Critical couplings of the Woods–Saxon well of radius 4, from Birman–Schwinger traces

In the continuum in three dimensions, H = −∇² − g v(r) (ħ = 1, mass ½), with v(r) = 1/(1 + e^(r − 4)). Bound states with ℓ = 3 appear at couplings g₁ < g₂ < …. Bound the first two from the sums Tₙ = Σⱼ gⱼ⁻ⁿ, then repeat for ℓ = 4 and for ℓ = 5.

Bounds are rounded outwards (lower ones down, upper ones up). Percentages come from the printed numbers.

At zero energy the radial function is r³f, with f″ + 8f′/r = −g v f and f(0) = 1. It decays when the Jost function D(g) = f(∞) vanishes. Expanding f = Σ(−g)ⁿfₙ gives f₀ = 1 and fₙ₊₁(r) = ∫₀^r s v(s) [1 − (s/r)⁷] fₙ(s) ds/7, and these nested integrals were enclosed with piecewise Taylor polynomials in 0.6 s. With D = Σ(−g)ⁿdₙ:

d₁ = ∫ r v dr/7 ≈ 1.375243
d₂ ≈ 0.8044072, d₃ ≈ 0.2723799, d₄ ≈ 0.06105009, d₅ ≈ 0.009788435, d₆ ≈ 0.001182034

Decimals are shown rounded, and later steps use unrounded values. D is the determinant Π(1 − g/gⱼ) of a positive kernel, so T₁ = d₁, T₂ = d₁T₁ − 2d₂, and so on by Newton's identities:

T₂ ≈ 1.8912936 − 1.6088144 ≈ 0.2824792
T₃ ≈ 0.388477553 − 1.106255416 + 0.817139832 ≈ 0.09936197
T₄ ≈ 0.13664686 − 0.22722829 + 0.37458864 − 0.24420038 ≈ 0.03980683
T₅ ≈ 0.01674170, T₆ ≈ 0.007191109

Positivity means Tₙ^(−1/n) < g₁ < Tₙ₋₁/Tₙ. By Bonferroni's inequalities, the first zero of D cut off at order n is a lower bound for odd n and an upper one for even n. A validated node count gives 2.28346 < g₁ < 2.28347, and brackets give each printed bound's relative error, from the middle of that interval.

n | Tₙ^(−1/n) | Tₙ₋₁/Tₙ | zero at order n
1 | 0.72 (68%) | none | 0.72 (68%)
2 | 1.88 (18%) | 4.87 (113%) | none
3 | 2.15 (5.8%) | 2.85 (25%) | 1.25 (45%)
4 | 2.238 (2.0%) | 2.50 (9.5%) | none
5 | 2.265 (0.81%) | 2.378 (4.1%) | 1.79 (22%)
6 | 2.2761 (0.32%) | 2.329 (2.0%) | none

Four traces also define a 2×2 Ritz problem, (T₁ − gT₂)(T₃ − gT₄) = (T₂ − gT₃)², or g² − 19.44626g + 41.44364 = 0. Its roots G₁ ≈ 2.43646 and G₂ ≈ 17.010 give g₁ ≤ 2.44, 1.4 times closer than T₃/T₄, and g₂ ≤ 17.1. Taking G₂⁻⁴ ≈ 0.0000119 out of T₄ raises that trace's bound from 2.23877 to g₁ ≥ 2.23894, which removes 0.38% of its error. Taking G₁⁻³ ≈ 0.069139 out of T₃ gives g₂ ≥ 3.21, which is 28% below the node count's g₂ ≈ 4.4457.

For ℓ = 4, the kernel is [1 − (s/r)⁹]/9:
d₁ = ∫ r v dr/9 ≈ 1.069634
d₂ ≈ 0.5045289, d₃ ≈ 0.1416519, d₄ ≈ 0.02690854
T₂ ≈ 1.1441159 − 1.0090578 ≈ 0.1350581
T₃ ≈ 0.144462638 − 0.539661010 + 0.424955706 ≈ 0.02975733
T₄ ≈ 0.031829441 − 0.068140698 + 0.151515622 − 0.107634177 ≈ 0.007570188
Then g² − 29.78730g + 99.24886 = 0, so 3.39 ≤ g₁ ≤ 3.83 and, from T₃, 4.38 ≤ g₂ ≤ 26.0.

For ℓ = 5, the kernel is [1 − (s/r)¹¹]/11:
d₁ = ∫ r v dr/11 ≈ 0.8751547
d₂ ≈ 0.3456381, d₃ ≈ 0.08280264, d₄ ≈ 0.01363261
T₂ ≈ 0.76589574 − 0.69127611 ≈ 0.07461963
T₃ ≈ 0.06530372 − 0.30248677 + 0.24840793 ≈ 0.01122488
T₄ ≈ 0.009823506 − 0.02579138 + 0.07246512 − 0.05453044 ≈ 0.001966806
Then g² − 42.55661g + 204.9379 = 0, so 4.74 ≤ g₁ ≤ 5.54 and, from T₄, 5.77 ≤ g₂ ≤ 37.1.

In these two cases node counts give g₁ ≈ 3.4997 and 4.9660, and g₂ ≈ 6.0953 and 7.9947, so g₂/g₁ goes from 1.95 to 1.74 and 1.61. Bargmann's 1/T₁ now falls short of g₁ by 73% and 77%, and T₂^(−1/2) by 22% and 26%. These intervals don't order the second ℓ = 3 level and the first ℓ = 5 level, which the node count puts at g ≈ 4.4457 and 4.9660.